Free energy of the spin-½ Ising antiferromagnet in a tilted field on the deltoidal trihexagonal lattice at T = 3

The infinite deltoidal trihexagonal lattice has sites A to F in each cell (x,y). The bonds are A–B, A–C, A–F(0,−1), B–D(−1,0), B–E, B–E(0,−1), C–D, C–E, C–E(1,−1), D–F, E–F, E–F(−1,0) and their translates, where a bare letter means cell 0. Each site has Pauli matrices X, Y, Z, and H is the sum of ZᵢZⱼ over bonds and −Xᵢ − 2 Zᵢ over sites. Bound f = −T ln tr e^(−H/T) per site.

Bounds are rounded outwards (lower ones down, upper ones up). Gaps and their scale Δ come from the printed numbers, and Δ is rounded up.

Cover the lattice with copies of a tile of N sites. The product of their Gibbs states gives Nf ≤ −T ln tr e^(−H_tile/T) + ⟨cut bonds⟩ (Gibbs–Bogoliubov). For a lower bound, put bonds related by H's symmetries in one class, and divide each coupling in the tile by the share of its class that the tiles keep. H is then the mean of that tiling's symmetric images, and as f is concave in H, Nf is at least the scaled tile's free energy.

The tile 1 = A, 2 = B, 3 = C, 4 = D, 5 = E, 6 = F has the trace e^(3.46) + e^(3.20) + e^(2.75) + e^(2.73) + e^(2.65) + … ≈ 243.26, and the cut bonds add 0.4840, so f ≤ −2.6663. Scaling 1–2, 1–3, 3–4, 4–6 by 3/2 and 2–5, 3–5, 5–6 by 2 makes the trace e^(4.42) + e^(4.35) + e^(3.54) + e^(3.52) + e^(3.23) + … ≈ 420.0, so f ≥ −3.0202.

Now order the sites by y, then x, then letter. Give each a shield, a few earlier sites, and let h be its bonds to earlier sites plus its field. By strong subadditivity, f is at least the mean over sites of ⟨h⟩ − T[S(site and shield) − S(shield)]. Each term alone is at least −T ln λmax(R), where R is e^(−h/T) traced over the site.
A has the earlier neighbour F(0,−1), and R has eigenvalues 2.226, 3.218. Its shield then grows by E(1,−1), D(−1,0).
B has the earlier neighbours A, D(−1,0), E(0,−1), and R has eigenvalues 2.226 (×4), 3.218 (×3), 5.655.
C has the earlier neighbours A, E(1,−1), and R has eigenvalues 2.112, 2.582 (×2), 4.206. Its shield then grows by F(−1,0).
D has the earlier neighbour C, and R has eigenvalues 2.226, 3.218. Its shield then grows by E(1,−1), F(−1,0).
E has the earlier neighbours C, B, F(−1,0), and R has eigenvalues 2.226 (×4), 3.218 (×3), 5.655.
F has the earlier neighbours E, D, and R has eigenvalues 2.112, 2.582 (×2), 4.206. Its shield then grows by E(2,−1).
So −(1/2) ln(3.218 × 5.655 × 4.206 × 3.218 × 5.655 × 4.206) gives f ≥ −4.34. The Markov entropy decomposition instead minimizes that mean over density matrices that agree wherever their images under H's symmetries overlap, with shields grown to k sites. Its gap to the best tiling's f ≤ −2.6663 is given relative to Δ = 0.794, the most that the best lower bound lets f lie below −T ln 2.
k | unknown averages | f ≥ | gap/Δ | time
1 | 153 | −3.0065 | 43% | 0.5 s
2 | 153 | −2.9117 | 31% | 0.3 s
3 | 495 | −2.8726 | 26% | 2 s

These are some uncertified averages in the density matrices that attain those bounds.
average | k = 1 | k = 2 | k = 3
⟨ZZ⟩ on A, B | −0.415 | −0.279 | −0.262
⟨ZZ⟩ on B, E | −0.451 | −0.449 | −0.417
⟨X⟩ on A | 0.262 | 0.276 | 0.280
⟨Z⟩ on A | 0.200 | 0.236 | 0.223
⟨X⟩ on B | 0.246 | 0.249 | 0.259
⟨Z⟩ on B | 0.206 | 0.276 | 0.295
⟨X⟩ on E | 0.210 | 0.245 | 0.246
⟨Z⟩ on E | 0.139 | −0.002 | −0.013
⟨ZZ⟩ on A, E(1,−1) | 0.915 | 0.309 | 0.288

With translations as the only lattice symmetry, k = 2 gives −2.9788. For comparison, the high-temperature series −T ln 2 − (7/2)T⁻¹ + 8T⁻² − (289/12)T⁻³ is no bound. It is set beside the bounds on f here.
T | k = 2 ≥ | tiles ≤ | series
12 | −8.594 | −8.529 | −8.568
6 | −4.652 | −4.523 | −4.631
3 | −2.912 | −2.666 | −3.249
3/2 | −2.322 | −1.912 | −6.953
3/4 | −2.216 | −1.670 | −48.051